Is there a complete gap above band 1 of a hexagonal lattice with plane group p6mm?

An atom in the infinite continuum has H = −∇² + V with

V = −2.5 [cos x + cos y + cos(x − y)] − 2 [cos(2x − y) + cos(x − 2y) + cos(x + y)] + 1.5 [cos 2x + cos 2y + cos(2x − 2y)] + 1.5 [cos 3x + cos 3y + cos(3x − 3y)].

The coordinates are the phases bᵢ·r of the cell's reciprocal basis, so ∇² = ∂x² + ∂x∂y + ∂y², with energies in units of ħ²b₁²/2m. Reciprocal vectors G = (h, j) have integer entries, and |G|² = h² + hj + j². Bound Δ = min E₂(k) − max E₁(k), over the whole Brillouin zone of the primitive cell.

Bounds are rounded outwards (lower ones down, upper ones up), and squared distances are rounded up. Percentages and bounds on Δ come from the printed numbers, unless marked “before rounding” or “by slope”.

Term by term V ≥ −(2.5×3 + 2×3 + 1.5×3 + 1.5×3) = −22.5, and subdividing the cell proves V ≥ v = −8.34. Treated as separate oscillators (uncertified), the wells give no gap above band 1, to the digits shown.

well at (in units of π) | per primitive cell | V | curvatures κ | quanta √(2κ) | lowest level
(0.17, 0.34) | 6 | −8.33 | 5.28, 17.4 | 3.25, 5.90 | −3.76
(0.48, 0.96) | 6 | −2.56 | 6.79, 18.6 | 3.69, 6.10 | 2.34

Symmetry and time reversal leave 1/12 of the zone, a triangle with corners Γ = (0, 0), M = (1/2, 0) and K = (1/3, 1/3), where |k|² ≤ 1/3. Plane waves up to a cutoff give upper bounds. On the rest H(k) ≥ d(G) = (|G| − |k|max)² − 8.34. If every d exceeds −4, subtracting Σ V|G⟩⟨G|V/(d + 4) over them (Schur) gives a lower matrix, whose levels below −4 are lower bounds at every k. Where a coarse search puts the edges, the two matrices give:

G² up to | waves | least d | E₁ at K | E₂ at M
3 | 13 | (√4 − 0.577)² − 8.34 ≈ −6.3 | ≤ −5.16, no lower bound | ≤ −1.54, no lower bound
4 | 19 | (√7 − 0.577)² − 8.34 ≈ −4.1 | ≤ −5.55, no lower bound | ≤ −3.19, no lower bound
13 | 55 | (√16 − 0.577)² − 8.34 ≈ 3.4 | [−5.84, −5.71] | [−4.11, −3.99]
27 | 97 | (√28 − 0.577)² − 8.34 ≈ 13.9 | [−5.7755, −5.7730] | [−4.059, −4.044]
49 | 187 | (√52 − 0.577)² − 8.34 ≈ 35.7 | [−5.77456, −5.77452] | [−4.05320, −4.05314]

With 187 waves, the symmetry points and corners show that Δ ≤ −4.05 + 5.78 = 1.73:

k | levels for V = 0 | E₁ | E₂
Γ | 0, 1 (×6) | [−5.78, −5.77] | [−4.06, −4.05]
M | 1/4 (×2) | [−5.78, −5.77] | [−4.06, −4.05]
K | 1/3 (×3) | [−5.78, −5.77] | [−4.06, −4.05]

In between, use that H(k) − |k|² is affine in k. Cut the domain into six cells and freeze the lowest state of each centre. Its energy is at least E₁ and convex in k, so the corners prove E₁ ≤ −5.74:

corners | top Ritz value there
Γ, (1/4, 0), (1/12, 1/12) | −5.75, −5.75, −5.77
(1/12, 1/12), (1/4, 0), (1/6, 1/6) | −5.76, −5.76, −5.76
(1/6, 1/6), (1/3, 1/12), K | −5.75, −5.76, −5.74
(1/4, 0), (1/3, 1/12), (1/6, 1/6) | −5.76, −5.76, −5.76
(1/4, 0), M, (1/3, 1/12) | −5.75, −5.75, −5.77
(1/3, 1/12), M, K | −5.76, −5.75, −5.74

For E₂, cut the domain afresh, and in each cell add to the lower matrix a large multiple of the projector on the centre's lowest state. That has rank one, so the least eigenvalue μ is still at most E₂. For any point c, μ − |k − c|² is concave in k, so its least value at the corners bounds the whole cell. With rounded entries this gives E₂ ≥ −4.11:

corners | μ there | c | squared distance to c | least difference
Γ, (1/4, 0), (1/6, 1/6) | −4.09, −4.07, −4.07 | (0.06, 0.06) | 0.02, 0.03, 0.04 | −4.11
(1/6, 1/6), (1/3, 1/12), (1/4, 1/4) | −4.06, −4.06, −4.06 | (0.25, 0.17) | 0.01, 0.01, 0.01 | −4.07
(1/4, 0), (1/3, 1/12), (1/6, 1/6) | −4.06, −4.06, −4.06 | (0.25, 0.08) | 0.01, 0.01, 0.01 | −4.07
(1/4, 0), M, (1/3, 1/12) | −4.07, −4.07, −4.06 | (0.38, 0) | 0.02, 0.02, 0.01 | −4.09
(1/4, 1/4), (1/3, 1/12), K | −4.06, −4.07, −4.07 | (0.33, 0.21) | 0.01, 0.02, 0.02 | −4.09
(1/3, 1/12), M, K | −4.07, −4.07, −4.09 | (0.4, 0.21) | 0.03, 0.04, 0.02 | −4.11

Conversely, E₁ ≥ −5.77456 at M and E₂ ≤ −4.05314 there too, so Δ ≤ 1.72142. The slack is the distance to that, as a share of its size. Now bisect the worst cell repeatedly, each half keeping its parent's bound if that is better. Here the corner values and distances aren't rounded. For comparison, the last column uses only that √(E + 8.34) has slope at most 1 in k, with at least as many cells.

cells | max E₁ ≤ | min E₂ ≥ | Δ ≥ | slack | time | Δ ≥, by slope
1 + 1 | −5.65 | −4.23 | 1.42 | 18% | 25 ms | −0.83
6 + 6 | −5.746 | −4.096 | 1.650 | 4.1% | 0.2 s | 0.49
24 + 24 | −5.767 | −4.064 | 1.703 | 1.1% | 0.7 s | 1.10
100 + 100 | −5.7727 | −4.0558 | 1.7169 | 0.26% | 3.1 s | 1.41
400 + 400 | −5.77409 | −4.05370 | 1.72039 | 0.060% | 14 s | 1.56
1600 + 1600 | −5.77443 | −4.05326 | 1.72117 | 0.015% | 54 s | 1.64

So 1.72117 ≤ Δ ≤ 1.72142, and the gap is complete. Before rounding, the cutoff's uncertainty in the two levels behind the upper bound makes up 32% of this interval. The cells that could still hold the edges are too spread out to locate them.

The same proof at other depths gives:

V scaled by | max E₁ | min E₂ | Δ
0.25 | [−0.85, −0.84] | [0.16, 0.17] | [1.00, 1.02]
0.5 | [−2.42, −2.40] | [−0.92, −0.91] | [1.48, 1.51]
0.75 | [−4.08, −4.06] | [−2.43, −2.41] | [1.63, 1.67]
1 | [−5.77456, −5.77443] | [−4.05326, −4.05314] | [1.72117, 1.72142]